Delsarte–Yudin and Cohn–Woo three-point bounds for 14 axes on ℝP⁴ with the inverse-cube repulsion 1/r³

N = 14 undirected axes in ℝ⁵ act as classical particles. Two at an angle θ have the distance r = sin θ. The energy E sums 1/r³ over all 91 pairs, and E₀ is its minimum.

Bounds are rounded outwards (lower ones down, upper ones up). The percentages that pairs and triples leave or close come from the printed bounds.

With t = cos²θ, a pair has f(t) = 1/(1 − t)^(3/2). The zonal polynomials of ℝP⁴ are P₁ = (5t − 1)/4, P₂ = (21t² − 14t + 1)/8, P₃ = (429t³ − 495t² + 135t − 5)/64, P₄ = (2431t⁴ − 4004t³ + 2002t² − 308t + 7)/128, … By the addition theorem, each structure factor S_k = 1 + (1/7) Σ_pairs P_k(t) is a sum of squares. For h = Σ c_k P_k,
E = 98 c₀ − 7 h(1) + Σ_pairs (f − h) + 7 Σ_(k≥1) c_k S_k,
so E₀ ≥ 98 c₀ − 7 h(1) if h ≤ f and c₁, c₂, … ≥ 0.

Where should h touch f? The uniform moments are ⟨t^j⟩ = 1/5, 3/35, … If S₁ to S_m vanished, a particle's 13 partners would have Σ t^j = 14⟨t^j⟩ − 1 = 9/5, 1/5, … up to j = m. Rule m, the Gauss or Radau quadrature for these sums, puts w partners at each root t of a polynomial. As f's derivatives are nonnegative, its Hermite interpolant there is an h ≤ f. Each has c_k ≥ 0, and proves E₀ ≥ 7 Σ w f. The last column is the rule's own 1 + Σ w P_(m+1)(t), which no real configuration can make negative. All entries are calculated from the unrounded t and w.
m | polynomial | t (w) | f(t) | lower bound | S_(m+1)
1 | 65t − 9 | 0.138 (13) | 1.251 | 113.796 | 0.13
At m = 2 the rule needs w = −3.2 at t = 0. Rule 1 has S₃ = 2.1, S₄ = 0.29, S₅ = 1.2, S₆ = 1.2, S₇ = 0.65, and nothing negative up to k = 12, so by duality those degrees add nothing.

The tangent at t = 0.15 is, to 5 decimals,
h = 1.27606 + 2.25187(t − 0.15)
= 0.93828 + 2.25187t
= 1.38866 + 1.8015 P₁.
Here f − h = (t − 0.15)² f⁽²⁾(ξ)/2 ≥ 0, h(1) = 3.1902 and E₀ ≥ 113.75.

Rule 1 needs equiangular axes with Σ_z (x·z)(z·y) = (14/5) x·y. Among the 12 triangles on a pair, positive minus negative products of cosines would number (4/5)/√t = 2.1499, so 7.075 would be positive, which isn't an integer. About one particle, each of its partners would see others at azimuthal cosines 0.271 (×7.075), −0.593 (×4.925), so (from the unrounded values) their structure factors on S³ would start 0, 0, 0.23, 0.07, 2.85, 1.6, −0.46, first negative at k = 7.

For three distinct particles x, y, z let u = x·y, v = x·z, p = y·z − uv and q = (1 − u²)(1 − v²). The zonal polynomials of the azimuths about x become Q₀ = 1, Q₁ = p, Q₂ = (4p² − q)/3, Q₃ = 2p³ − pq, Q₄ = (16p⁴ − 12p²q + q²)/5, Q₅ = (16p⁵ − 16p³q + 3pq²)/3, … Averaged over triples, for i, j of the parity of k, M_k[i, j] = 12⟨u^i v^j Q_k⟩ + ⟨u^(i+j) (1 − u²)^k⟩ is positive semidefinite, by the same addition theorem, and the Gram determinant requires q ≥ p². A semidefinite program adds this up to total degree D, and interval arithmetic verifies its bound.
D | moments | nearest shells t (w) with w > 0.06, uncertified | lower bound | seconds
8 | 14 | 0.14 (13) | no gain | 0.3
12 | 33 | 0.14 (13) | no gain | 0.5
16 | 63 | 0.0003 (0.9), 0.15 (12.1) | 114.148 | 1.9
20 | 107 | 0 (0.9), 0.15 (12.1) | no gain | 10

The best of 1000 numerical descents has, numerically, 2 kinds of site (12 + 2). Its pairs lie at t = 0 (×1), 0.067 (×12), 0.088 (×12), 0.120 (×12), 0.127 (×6), 0.161 (×24), 0.197 (×24), where f = 1.000, 1.110, 1.149, 1.211, 1.226, 1.301, 1.390 (at the unrounded t). Its verified energy gives 114.148 ≤ E₀ ≤ 114.576. Random positions average 214.41, so the correlation energy (the amount that the upper bound saves) is 99.83. Pairs alone leave 0.78% of the correlation energy. Triples close 0% of that at D = 8, 0% at D = 12, 45.1% at D = 16 and 45.1% at D = 20, leaving 0.43%.

At D = 16 the gain over pairs (uncertified) falls to 62% without M₁ and 92% without M₂. It stays above 95% without any one of q ≥ p², M₀, M₃, M₄ and M₅. These tests don't cover the other constraints. S₁ to S₃ are 0, 0.18, 2.0 in the relaxed optimum (where 0 means under 10⁻⁴) and 0.010, 0.20, 1.9 in the trial. On the trial, the certificate's slack comes from M₂ (37%), penalized triangles (25%), M₁ (24%), M₇ (13%) and smaller terms (1%). No pair's slack can exceed the gap, so interval bounds on it show that a ground state has every r ≥ 0.43.